Closed-walk bounds for the Γ-matrix Kitaev model on a bond-depleted diamond lattice, K = (3, 1, 1)

Spins 3/2, each with five anticommuting Hermitian matrices Γ that square to 1, sit on an infinite diamond lattice with 1/8 of its bonds removed. Its 3D cell has eight sites (A1 to A4, B1 to B4), and B3(0,0,−1) is B3 shifted by (0,0,−1) cells. Each cell's 14 bonds form three symmetry classes:
class 1, K₁ = 3: A1–B1, A1–B3(0,0,−1), A2–B2(0,0,−1), A2–B4, A3–B1, A3–B3, A4–B2, A4–B4 (making chains)
class 2, K₂ = 1: B1–B4(0,−1,0), B2–B3(−1,1,0) (making dimers)
class 3, K₃ = 1: A1–A2, A1–A2(1,0,0), A3–A4, A3–A4(1,0,0) (making chains)
A site uses a different Γ for each of its bonds in H = Σ K ΓᵢΓⱼ. Bound the ground-state energy per site, e, without assuming a flux sector.

Bounds are rounded outwards (lower ones down, upper ones up). Gaps come from the printed bounds.

Kitaev's mapping turns H into free Majorana fermions with conserved bond signs uᵢⱼ = −uⱼᵢ = ±1. For the best signs, e = −⟨|ε|⟩/2, averaged over the eigenvalues ε of Mᵢⱼ = iKuᵢⱼ. Row sums show |ε| ≤ 8. The moments μₙ = ⟨εⁿ⟩ count closed walks, and odd loops cancel against their reverses. Let w₁, w₂, w₃, w₄ be the mean product of iu around these loops, from −1 (π flux) to 1:
w₁: A1–A2–B4–A4–A3–B1, two hexagons a cell
w₂: A1–B1–A3–A4(1,0,0)–B4(1,0,0)–A2(1,0,0), two hexagons a cell
w₃: A1–A2–B4–A4–A3–A4(1,0,0)–B4(1,0,0)–A2(1,0,0), four octagons a cell
w₄: A3–A4–B4–B1(0,1,0)–A3(0,1,0)–B3(0,1,0)–B2(1,0,0)–A4(1,0,0), four octagons a cell
With ΣK² = 20 at A1 and 19 at B1,
  μ₂ = 39/2
  μ₄ = 1195/2
  μ₆ = 41817/2 + 243w₁ + 243w₂
  μ₈ = 1566251/2 + 25920w₁ + 25920w₂ + 648w₃ + 648w₄
  μ₁₀ = 61211629/2 + 1891350w₁ + 1891350w₂ + 95580w₃ + 93960w₄ + 130005v
where −1 ≤ v ≤ 1 averages the 34 further loops a cell that 10 steps can trace.

Cauchy–Schwarz gives e ≥ −√μ₂/2 ≥ −2.2080. An even polynomial that touches t = |ε| from above at 3 and 6 uses more:
  32076 + 6075t² − 108t⁴ + t⁶ − 26244t = (t − 3)²(t − 6)²(99 + 18t + t²) ≥ 0.
Averaging gives 26244⟨|ε|⟩ ≤ 106917 + 243w₁ + 243w₂, which is at most 107403, at w₁ = 1 and w₂ = 1. So e ≥ −35801/17496 > −2.0463.

For a trial sector, take u = 1 along each bond as listed, but −1 on A1–B3(0,0,−1) and A4–B2, repeated in every cell. Then w₁ = 1, w₂ = 1, w₃ = 1 and w₄ = 1, and this sector has μ₄ = 1195/2 and μ₆ = 42789/2. Hölder's inequality gives e ≤ −√(μ₂³/μ₄)/2 ≤ −1.7613, and polynomials under |ε| of degree 8, 12, 16 and 32 give −1.9008, −1.9460, −1.9638 and −1.9842. An uncertified band sum is −1.9910.

Any even polynomial above |ε| on [0, 8] bounds e from below once every loop is given its worst flux. A linear program picks one of each degree, and Sturm's theorem checks it. The last two columns describe the uncertified optimum, and like the gap they use the loop relations.
degree | loop types | e ≥ | with loop relations | relative gap to −1.9842 | touches at t | w₁, w₂, w₃, w₄
2 | 0 | −2.2080 | −2.2080 | 11% | 4.4 | –
4 | 0 | −2.1182 | −2.1182 | 6.8% | 3.8, 8.0 | –
6 | 2 | −2.0445 | −2.0445 | 3.0% | 2.7, 6.1 | 1, 1
8 | 4 | −2.0307 | −2.0301 | 2.3% | 2.4, 5.8, 8.0 | 1, 1, 1, −1
10 | 12 | −2.0141 | −2.0136 | 1.5% | 2.0, 5.0, 6.8 | 1, 1, 1, 1
12 | 29 | −2.0114 | −2.0092 | 1.3% | 1.8, 4.7, 6.5, 8.0 | 1, 1, 1, 1
14 | 112 | −2.0067 | −2.0032 | 0.96% | 1.5, 4.0, 5.8, 7.0 | 1, 1, 1, 1
16 | 405 | −2.0060 | −2.0011 | 0.85% | 1.4, 3.7, 5.6, 6.9, 8.0 | 1, 1, 1, 1
Loops of types 1 and 2 merge into one of type 3, whose sign is their product. That relation requires w₁ + w₂ − w₃ ≤ 1. Without the relations, the optimum at degree 8 has w₁ = 1, w₂ = 1 and w₃ = −1, which makes the left side 3.

The best lower bound is the table's entry for degree 16 with loop relations, from a separate polynomial that isn't printed. So −2.0011 ≤ e ≤ −1.9842. The 0.0169 between the bounds is too wide for this energy argument to fix the sign of w₁, w₂ or w₃. Only w₁, w₂ and w₃ were tested in this way.